A particle in a floor plan of 15 rectangles

· · A B ·
· C D · ·
E F G H I
J K L M N
O · · · ·

The columns are 2, 4, 4, 3 and 1 wide, and the rows, from the top, 2, 2, 3, 1 and 1 high. Bound the lowest eigenvalue λ of the continuum −∇² in the lettered region, with ψ = 0 on its walls. Which shared edges matter most to the lower bound?

Bounds are rounded outwards (lower ones down, upper ones up). Gaps and losses come from the printed bounds.

Enlarging the region lowers λ, so the enclosing 14×9 box gives λ ≥ π²(1/196 + 1/81) ≥ 0.1722. Rounding it into a disc of the same area 88 also lowers it (Faber–Krahn), so λ ≥ 2.4048²π/88 ≥ 0.2064. Along a wall-to-wall chord of length ℓ, the kinetic energy is at least π²/ℓ² per unit probability. Summed over the axis-parallel chords through a point, 1/ℓ² is 1/196 + 1/64 = 65/3136 in G and L; 1/64 + 1/64 = 1/32 in D; 1/196 + 1/36 = 29/882 in F and K; 1/64 + 1/49 = 113/3136 in A; 1/64 + 1/36 = 25/576 in C; 1/196 + 1/25 = 221/4900 in E and J; and no less in B, H, I, M, N and O. So λ ≥ 65π²/3136 ≥ 0.2045.

The inscribed 8×6 rectangle CDFGKL gives λ ≤ 25π²/576 ≤ 0.4284. A better trial state mixes the normalized ground states of three rectangles, each extended by zero: u₁ on CDFGKL (8×6, level 0.4284), u₂ on EFGHIJKLMN (14×4, level 0.6673) and u₃ on ADGL (4×8, level 0.7711). Where they overlap, (∫uᵢuⱼ, ∫∇uᵢ·∇uⱼ) is (0.703, 0.229) for u₁u₂; (0.534, 0.165) for u₁u₃; (0.390, 0.0800) for u₂u₃. These are rounded to the safe side, and ψ = 10u₁ + 3u₂ + 2u₃ has ∫ψ² ≥ 181.22 and ∫|∇ψ|² ≤ 73.2301, so λ ≤ 0.4041.

Hersch's method gives each shared edge its own number p, and adds p∫ψ² over that edge to the energy on one side and −p∫ψ² on the other, which changes nothing in total. Each rectangle then separates into intervals with these Robin coefficients at their ends (∞ at walls), and λ is at least the lowest rectangle's level. The table gives each interval's two coefficients and its ground state, with rounded constants and coordinates measured within the rectangle, and adds up the exact levels, each rounded down.

rectangle | x ends: ground state | y ends: ground state | level ≥
A | (∞, 1.46): sin(0.677x) | (−0.58, ∞): sinh(0.352(2−y)) | 0.458 − 0.124 = 0.334
B | (−1.46, ∞): sinh(1.46(3−x)) | (∞, ∞): sin(πy/2) | −2.131 + 2.467 = 0.336
C | (∞, −0.25): x | (−0.26, ∞): sin(0.572(2−y)) | 0.327
D | (0.25, ∞): sin(0.507(4−x)) | (−0.19, 0.58): sin(0.259(2−y) + 0.42) | 0.257 + 0.067 = 0.324
E | (∞, −0.66): sinh(0.506x) | (0.67, ∞): sin(0.764(3−y)) | −0.256 + 0.583 = 0.327
F | (0.66, −0.04): sin(0.261x + 0.38) | (0.89, 0.26): sin(0.508y + 0.52) | 0.067 + 0.258 = 0.325
G | (0.04, 0.57): sin(0.303(4−x) + 0.49) | (0.91, 0.19): sin(0.485y + 0.49) | 0.091 + 0.235 = 0.326
H | (−0.57, 1.07): sinh(0.557(3−x) + 0.58) | (0.88, ∞): sin(0.801(3−y)) | −0.311 + 0.641 = 0.330
I | (−1.07, ∞): sinh(0.461(1−x)) | (0.58, ∞): sin(0.744(3−y)) | −0.213 + 0.553 = 0.340
J | (∞, −0.16): sin(0.668x) | (1.62, −0.67): sinh(0.321y + 0.20) | 0.445 − 0.104 = 0.341
K | (0.16, −0.04): cos(0.142x − 0.84) | (∞, −0.89): sin(0.568y) | 0.020 + 0.322 = 0.342
L | (0.04, 0.28): cos(0.250x − 0.16) | (∞, −0.91): sin(0.515y) | 0.062 + 0.265 = 0.327
M | (−0.28, 1.26): sinh(0.115(3−x) + 0.092) | (∞, −0.88): sin(0.593y) | −0.014 + 0.351 = 0.337
N | (−1.26, ∞): sinh(0.907(1−x)) | (∞, −0.58): sin(1.08y) | −0.822 + 1.159 = 0.337
O | (∞, ∞): sin(πx/2) | (∞, −1.62): sinh(1.45y) | 2.467 − 2.107 = 0.360

Hence λ ≥ 0.324, set by D. Subdividing tightens this. Each row below uses the optimal p on its grid for the lower bound, and Rayleigh–Ritz with piecewise biquadratic functions for the upper one. Graded parts grow as 1:3:5:… from both ends.

parts per side | numbers p | functions | lower | upper | gap/upper | time
1 | 19 | 39 | 0.326 | 0.359 | 9.2% | 7 ms
2 equal | 98 | 197 | 0.337 | 0.355 | 5.1% | 20 ms
4 equal | 436 | 873 | 0.3446 | 0.3527 | 2.3% | 40 ms
8 equal | 1832 | 3665 | 0.3484 | 0.3521 | 1.1% | 0.1 s
8 graded | 1832 | 3665 | 0.3500 | 0.3518 | 0.51% | 0.1 s
16 graded | 7504 | 15009 | 0.35118 | 0.35168 | 0.14% | 0.6 s

The certificate's 0.324 closes 81% of the gap between Faber–Krahn's 0.2064 and the upper bound 0.35168.

The undivided rectangles give 0.3268 with optimal p. Here one edge at a time is held at p = 0, a plain Neumann cut, and the others are re-optimized.

edge | size of its best p | λ ≥ | loss
G–L | 0.91 | 0.2398 | 0.0870
F–K | 0.90 | 0.2472 | 0.0796
A–D | 0.58 | 0.2831 | 0.0437
C–F | 0.27 | 0.2908 | 0.0360
G–H | 0.57 | 0.2908 | 0.0360
D–G | 0.18 | 0.2966 | 0.0302
E–F | 0.66 | 0.2985 | 0.0283
H–M | 0.88 | 0.3114 | 0.0154
C–D | 0.24 | 0.3142 | 0.0126
A–B | 1.46 | 0.3178 | 0.0090
E–J | 0.68 | 0.3235 | 0.0033
J–O | 1.63 | 0.3249 | 0.0019
F–G | 0.05 | 0.3251 | 0.0017
H–I | 1.07 | 0.3255 | 0.0013

No other edge costs more than the last row. The largest p, 1.63 at J–O, isn't the most needed: its two rectangles hold <0.1% of the best trial state, and those of G–L hold 41%.